A lower bound worked in full for trans-azomethane (CH₃NNCH₃) with C1–N1 at 1.7 Å, (4e, 4o)

The model geometry is C2h, with these bond lengths in Å: C1–N1, C2–N2 1.43; N1–N2 1.24; C1–H1, C1–H3, C2–H5, C2–H6 1.09; C1–H2, C2–H4 1.09. Angles: N2–N1–C1 115°, H2–C1–N1 113°, H1–C1–N1 108°. Dihedrals: H1–C1–N1–N2 122°, C2–N2–N1–C1 180°, N2–N1–C1–H2 0°. From there C1–N1 is set to 1.7 Å, the pieces moving rigidly. H is the Coulomb Hamiltonian of 4 electrons in the 4 natural orbitals of a ¹A′ CASSCF/6-31G solution, with 14 inner orbitals (12 a′, 2 a″) kept full.

Orbitals (Cs labels; main atomic weights):
1 (a′): σ(C1–N1); N1 2p 53%, C1 2p 36%
2 (a″): π(N1–N2); N1 2p 50%, N2 2p 48%
3 (a″): π*(N1–N2); N1 2p 49%, N2 2p 49%
4 (a′): σ*(C1–N1); C1 2p 44%, N1 2p 34%

With E_pq = Σ_σ a†_pσ a_qσ, and leaving out the constant energy of the nuclei and inner orbitals, H = Σ h_pq E_pq + ½ Σ (pq|rs)(E_pq E_rs − δ_qr E_ps). The integrals below, rounded to whole millihartrees (mEh), define this finite model, whose lower bounds say nothing about the continuum. Those not related to them by permutation symmetry are zero.
h₁₁ = −1935, h₂₂ = −1803, h₃₃ = −1521, h₄₄ = −1401, h₁₄ = −285, h₂₃ = 222
(11|11) = 588, (22|22) = 520, (33|33) = 582, (44|44) = 636, (11|22) = 403, (11|33) = 423, (11|44) = 594, (22|33) = 541, (22|44) = 404, (33|44) = 429
(12|12) = 14, (13|13) = 15, (14|14) = 184, (23|23) = 183, (24|24) = 12, (34|34) = 17
(11|14) = 58, (11|23) = −114, (12|13) = −13, (12|24) = 11, (12|34) = −13, (13|24) = −12, (13|34) = 15, (14|22) = 118, (14|23) = −59, (14|33) = 135, (14|44) = 47, (22|23) = −9, (23|33) = −14, (23|44) = −123, (24|34) = −13

Enclose its lowest singlet energy E by a trial state and a certificate short enough to check.

Energy bounds are rounded outwards (lower ones down, upper ones up), and floors on eigenvalues and the certificate's constant are rounded down. Gaps come from the printed energies.

The determinant Φ with occupations |2200⟩ has E₀ = 2h₁₁ + 2h₂₂ + (11|11) + (22|22) + 4(11|22) − 2(12|12) = −4784. These orthogonal functions have its spin:
E₃₂²Φ/2, with coupling to Φ (23|23) = 183, lies −2h₂₂ + 2h₃₃ − (22|22) + (33|33) − 4(11|22) + 4(11|33) + 2(12|12) − 2(13|13) = 704 above it
E₄₁²Φ/2, with coupling to Φ (14|14) = 184, lies −2h₁₁ + 2h₄₄ − (11|11) + (44|44) − 4(11|22) + 4(22|44) + 2(12|12) − 2(24|24) = 1124 above it
E₃₂E₄₁Φ, with squared norm 4 and coupling to Φ −2(13|24) + 4(14|23) = −212
E₃₁²E₄₂²Φ/4, with coupling to Φ 0
On Φ and these, H − E₀ has the lower triangle [0; 183, 704; 184, 0, 1124; −212, −210, −210, 5024; 0, 184, 183, −212, 1840]. The coefficients 1, −0.24, −0.15, 0.03, 0.04 give E ≤ −4784 − 83.7776/1.0853 ≤ −4861.19. Full CI, which is numerically exact, gives E ≤ −4862.785, so the correlation energy E₀ − E is 78.785 mEh.

On 4 electrons, H is a sum over pairs of K = (h + h′)/3 + v, where h and h′ act on the pair's two electrons and v is their repulsion. A singlet has on average 3 singlet and 3 triplet pairs. Each costs at least K's lowest eigenvalue for its spin (the D condition). The normalized pair 11 has 2×(−1935)/3 + 588 = −702.0, and 12 has (−1935 − 1803)/3 + 403 ± 14. Here are K's blocks, as rounded lower triangles, each with a floor on its eigenvalues that was proved by exact elimination.
Singlet 11, 14, 22, 23, 33, 44: [−702.0; −52.3, −334.0; 14.0, 15.6, −682.0; −18.4, −25.0, 91.9, −384.0; 15.0, 21.2, 183.0, 84.9, −432.0; 184.0, −67.9, 12.0, −18.4, 17.0, −298.0] ≥ −786.9
Singlet 12, 13, 24, 34: [−829.0; −53.0, −714.0; 34.0, −72.0, −652.0; −71.0, 55.0, −62.0, −528.0] ≥ −857.0
Triplet 12, 13, 24, 34: [−857.0; −27.0, −744.0; −12.0, 46.0, −676.0; 47.0, −25.0, −36.0, −562.0] ≥ −868.7
Triplet 14, 23: [−702.0; −1.0, −750.0] ≥ −750.1
So E ≥ −3×857.0 − 3×868.7 = −5177.1, a gap of 399% of the correlation energy.

Holes give the Q condition. The full shell has the Fock elements F₁₁ = −1935 + 588 + 2×403 − 14 + 2×423 − 15 + 2×594 − 184 = 1280, F₂₂ = −1803 + 520 + 2×403 − 14 + 2×541 − 183 + 2×404 − 12 = 1204, F₃₃ = −1521 + 582 + 2×423 − 15 + 2×541 − 183 + 2×429 − 17 = 1632, F₄₄ = −1401 + 636 + 2×594 − 184 + 2×404 − 12 + 2×429 − 17 = 1876, F₁₄ = 300 and F₂₃ = −249, and the energy tr(h + F) = −668. Its 4 holes have −F for h and the same repulsion, and form 3 singlet and 3 triplet pairs.
Singlet 11, 14, 22, 23, 33, 44: [−265.3; −59.4, −274.0; 14.0, 15.6, −282.7; −18.4, −25.0, 104.7, −221.3; 15.0, 21.2, 183.0, 97.6, −506.0; 184.0, −75.0, 12.0, −18.4, 17.0, −614.7] ≥ −700.5
Singlet 12, 13, 24, 34: [−411.0; −44.0, −532.7; 29.0, −72.0, −610.7; −71.0, 50.0, −53.0, −723.3] ≥ −755.4
Triplet 12, 13, 24, 34: [−439.0; −18.0, −562.7; −7.0, 46.0, −634.7; 47.0, −20.0, −27.0, −757.3] ≥ −769.5
Triplet 14, 23: [−642.0; −1.0, −587.3] ≥ −642.1
So E ≥ −668 − 3×755.4 − 3×769.5 = −5242.7, a gap of 482%.

Subtracting squares first does better. Let γ_pq = ⟨E_pq⟩ and Γ_pq,rs = Σ_στ ⟨a†_pσ a†_qτ a_sτ a_rσ⟩ = Γ_qp,sr = Γ_rs,pq in a real state, so that ⟨H⟩ = Σ h_pq γ_pq + ½ Σ (pr|qs) Γ_pq,rs. ‖B‖² is ⟨B†B⟩ summed over any spin components, P†_pq = a†_p↑a†_q↓ + a†_q↑a†_p↓ (one term if p = q), and σ_pq = a†_p σ a_q with Pauli's matrices.
s₁ = ‖P†₂₂ + 0.47P†₂₃ + 0.25P†₃₃‖² = 1.5043 − 1.2209γ₂₂ − 0.2834γ₃₃ − 1.175γ₂₃ + 0.5Γ₂₂,₂₂ + 0.2209Γ₂₃,₂₃ + 0.2209Γ₂₃,₃₂ + 0.03125Γ₃₃,₃₃ + 0.94Γ₂₂,₂₃ + 0.25Γ₂₂,₃₃ + 0.235Γ₂₃,₃₃
s₂ = ‖E₁₄ − 0.27E₂₃ + 0.18E₄₁ − 0.14E₃₂‖² = 0.0324γ₁₁ + 0.0196γ₂₂ + 0.0729γ₃₃ + γ₄₄ + 1.0324Γ₁₄,₄₁ + 0.0925Γ₂₃,₃₂ + 0.36Γ₁₁,₄₄ − 0.3772Γ₁₂,₄₃ − 0.5904Γ₁₃,₄₂ + 0.0756Γ₂₂,₃₃
s₃ = ‖P†₁₁ − 0.35P†₁₄ + 0.15P†₄₄‖² = 1.2675 − 1.1225γ₁₁ − 0.145γ₄₄ + 0.805γ₁₄ + 0.5Γ₁₁,₁₁ + 0.1225Γ₁₄,₁₄ + 0.1225Γ₁₄,₄₁ + 0.01125Γ₄₄,₄₄ − 0.7Γ₁₁,₁₄ + 0.15Γ₁₁,₄₄ − 0.105Γ₁₄,₄₄
s₄ = ‖σ₁₄ − 0.75σ₂₃ + 0.23σ₃₂ − 0.2σ₄₁‖² = 0.12γ₁₁ + 0.1587γ₂₂ + 1.6875γ₃₃ + 3γ₄₄ − 2.08Γ₁₄,₁₄ − 1.04Γ₁₄,₄₁ − 1.2308Γ₂₃,₂₃ − 0.6154Γ₂₃,₃₂ + 1.2Γ₁₁,₄₄ − 1.52Γ₁₂,₃₄ − 0.76Γ₁₂,₄₃ + 3.184Γ₁₃,₂₄ + 1.592Γ₁₃,₄₂ + 1.035Γ₂₂,₃₃
s₅ = ‖E₁₃ − 0.85E₂₄ − 0.38E₂₁ − 0.35E₁₂‖² = 0.1444γ₁₁ + 0.1225γ₂₂ + γ₃₃ + 0.7225γ₄₄ + 0.646γ₁₄ − 0.7γ₂₃ + 0.2669Γ₁₂,₂₁ + Γ₁₃,₃₁ + 0.7225Γ₂₄,₄₂ + 0.266Γ₁₁,₂₂ − 0.76Γ₁₁,₂₃ + 0.646Γ₁₂,₂₄ − 0.7Γ₁₂,₃₁ + 0.595Γ₁₄,₂₂ − 1.7Γ₁₄,₃₂
s₆ = ‖E₂₃ + 0.3E₁₄ + 0.23E₃₂ − 0.02E₄₁‖² = 0.0004γ₁₁ + 0.0529γ₂₂ + γ₃₃ + 0.09γ₄₄ + 0.0904Γ₁₄,₄₁ + 1.0529Γ₂₃,₃₂ − 0.012Γ₁₁,₄₄ + 0.098Γ₁₂,₄₃ + 0.5908Γ₁₃,₄₂ + 0.46Γ₂₂,₃₃
s₇ = ‖E₁₂ − 0.71E₄₃‖² = γ₂₂ + 0.5041γ₃₃ + Γ₁₂,₂₁ + 0.5041Γ₃₄,₄₃ − 1.42Γ₁₃,₂₄
s₈ = ‖P†₂₃ − 0.45P†₂₂ − 0.12P†₃₃‖² = 2.2169 − 1.2025γ₂₂ − 1.0144γ₃₃ + 1.14γ₂₃ + 0.10125Γ₂₂,₂₂ + Γ₂₃,₂₃ + Γ₂₃,₃₂ + 0.0072Γ₃₃,₃₃ − 0.9Γ₂₂,₂₃ + 0.054Γ₂₂,₃₃ − 0.24Γ₂₃,₃₃
s₉ = ‖E₂₄ + 0.64E₁₃ − 0.39E₁₂ − 0.18E₂₁‖² = 0.0324γ₁₁ + 0.1521γ₂₂ + 0.4096γ₃₃ + γ₄₄ − 0.36γ₁₄ − 0.4992γ₂₃ + 0.1845Γ₁₂,₂₁ + 0.4096Γ₁₃,₃₁ + Γ₂₄,₄₂ + 0.1404Γ₁₁,₂₂ − 0.2304Γ₁₁,₂₃ − 0.36Γ₁₂,₂₄ − 0.4992Γ₁₂,₃₁ − 0.78Γ₁₄,₂₂ + 1.28Γ₁₄,₃₂

In ⟨H⟩ − 187.9s₁ − 296s₂ − 140.5s₃ − 12s₄ − 32s₅ − 90s₆ − 31.2s₇ − 11.9s₈ − s₉, these coefficients change:
constant: −1.5043×187.9 − 1.2675×140.5 − 2.2169×11.9 ≥ −487.13
γ₁₁: −1935 − 0.0324×296 + 1.1225×140.5 − 0.12×12 − 0.1444×32 − 0.0004×90 − 0.0324×1 ≈ −1793.01
γ₂₂: −1803 + 1.2209×187.9 − 0.0196×296 − 0.1587×12 − 0.1225×32 − 0.0529×90 − 31.2 + 1.2025×11.9 − 0.1521×1 ≈ −1607.02
γ₃₃: −1521 + 0.2834×187.9 − 0.0729×296 − 1.6875×12 − 32 − 90 − 0.5041×31.2 + 1.0144×11.9 − 0.4096×1 ≈ −1635.64
γ₄₄: −1401 − 296 + 0.145×140.5 − 3×12 − 0.7225×32 − 0.09×90 − 1 ≈ −1744.85
γ₁₄: −570 − 0.805×140.5 − 0.646×32 + 0.36×1 ≈ −703.41
γ₂₃: 444 + 1.175×187.9 + 0.7×32 − 1.14×11.9 + 0.4992×1 ≈ 674.12
Γ₁₁,₁₁: 294 − 0.5×140.5 = 223.75
Γ₁₂,₂₁: 14 − 0.2669×32 − 31.2 − 0.1845×1 ≈ −25.93
Γ₁₃,₃₁: 15 − 32 − 0.4096×1 ≈ −17.41
Γ₁₄,₁₄: 594 − 0.1225×140.5 + 2.08×12 ≈ 601.75
Γ₁₄,₄₁: 184 − 1.0324×296 − 0.1225×140.5 + 1.04×12 − 0.0904×90 ≈ −134.46
Γ₂₂,₂₂: 260 − 0.5×187.9 − 0.10125×11.9 ≈ 164.85
Γ₂₃,₂₃: 541 − 0.2209×187.9 + 1.2308×12 − 11.9 ≈ 502.36
Γ₂₃,₃₂: 183 − 0.2209×187.9 − 0.0925×296 + 0.6154×12 − 1.0529×90 − 11.9 ≈ 14.84
Γ₂₄,₄₂: 12 − 0.7225×32 − 1 = −12.12
Γ₃₃,₃₃: 291 − 0.03125×187.9 − 0.0072×11.9 ≈ 285.04
Γ₃₄,₄₃: 17 − 0.5041×31.2 ≈ 1.27
Γ₄₄,₄₄: 318 − 0.01125×140.5 ≈ 316.42
Γ₁₁,₁₄: 116 + 0.7×140.5 = 214.35
Γ₁₁,₂₂: 14 − 0.266×32 − 0.1404×1 ≈ 5.35
Γ₁₁,₂₃: −26 + 0.76×32 + 0.2304×1 ≈ −1.45
Γ₁₁,₄₄: 184 − 0.36×296 − 0.15×140.5 − 1.2×12 + 0.012×90 ≈ 43.05
Γ₁₂,₂₄: 22 − 0.646×32 + 0.36×1 ≈ 1.69
Γ₁₂,₃₁: −26 + 0.7×32 + 0.4992×1 ≈ −3.1
Γ₁₂,₃₄: −24 + 1.52×12 = −5.76
Γ₁₂,₄₃: −118 + 0.3772×296 + 0.76×12 − 0.098×90 ≈ −6.05
Γ₁₃,₂₄: −26 − 3.184×12 + 1.42×31.2 ≈ −19.9
Γ₁₃,₄₂: −118 + 0.5904×296 − 1.592×12 − 0.5908×90 ≈ −15.52
Γ₁₄,₂₂: 22 − 0.595×32 + 0.78×1 = 3.74
Γ₁₄,₃₂: −24 + 1.7×32 − 1.28×1 = 29.12
Γ₁₄,₄₄: 94 + 0.105×140.5 ≈ 108.75
Γ₂₂,₂₃: −18 − 0.94×187.9 + 0.9×11.9 ≈ −183.92
Γ₂₂,₃₃: 183 − 0.25×187.9 − 0.0756×296 − 1.035×12 − 0.46×90 − 0.054×11.9 ≈ 59.18
Γ₂₃,₃₃: −28 − 0.235×187.9 + 0.24×11.9 ≈ −69.3
Sharing each, unrounded, among its equal moments gives new integrals, and a new K.
Singlet 11, 14, 22, 23, 33, 44: [−747.84; −14.23, −711.99; 5.35, 2.64, −741.66; −1.03, 1.56, 28.84, −563.69; 15.00, 21.21, 59.18, 109.89, −520.34; 43.05, −88.90, 12.00, −18.38, 17.00, −530.39] ≥ −756.94
Singlet 12, 13, 24, 34: [−756.27; −3.20, −737.29; 1.61, −17.71, −725.41; −5.90, 32.76, −23.65, −696.56] ≥ −756.90
Triplet 12, 13, 24, 34: [−704.42; −0.10, −702.47; 0.08, −2.19, −701.17; 0.14, −2.76, 2.35, −699.10] ≥ −704.43
Triplet 14, 23: [−443.08; −27.56, −593.36] ≥ −598.26
So E ≥ −487.13 − 3×756.94 − 3×704.43 = −4871.24, a gap of 11%, and with the short trial state −4871.24 ≤ E ≤ −4861.19.

What each square buys, with the weights optimized afresh each time:
square | E ≥ with those up to it | E ≥ with all but it
s₁ | −4999.9 | −4973.5
s₂ | −4949.6 | −4964.6
s₃ | −4931.0 | −4928.5
s₄ | −4919.3 | −4881.1
s₅ | −4907.1 | −4909.1
s₆ | −4894.5 | −4881.6
s₇ | −4874.7 | −4893.6
s₈ | −4871.3 | −4874.5
s₉ | −4871.0 | −4871.3

A semidefinite program over all squares of aa, a†a† and a†a (DQG) certifies −4865.36 (a gap of 3.3%, in 0.02 s). Adding T1 and T2′, the sums of two squares of cubic operators whose three-electron terms cancel, gives −4862.876 (a gap of 0.12%, in 0.06 s).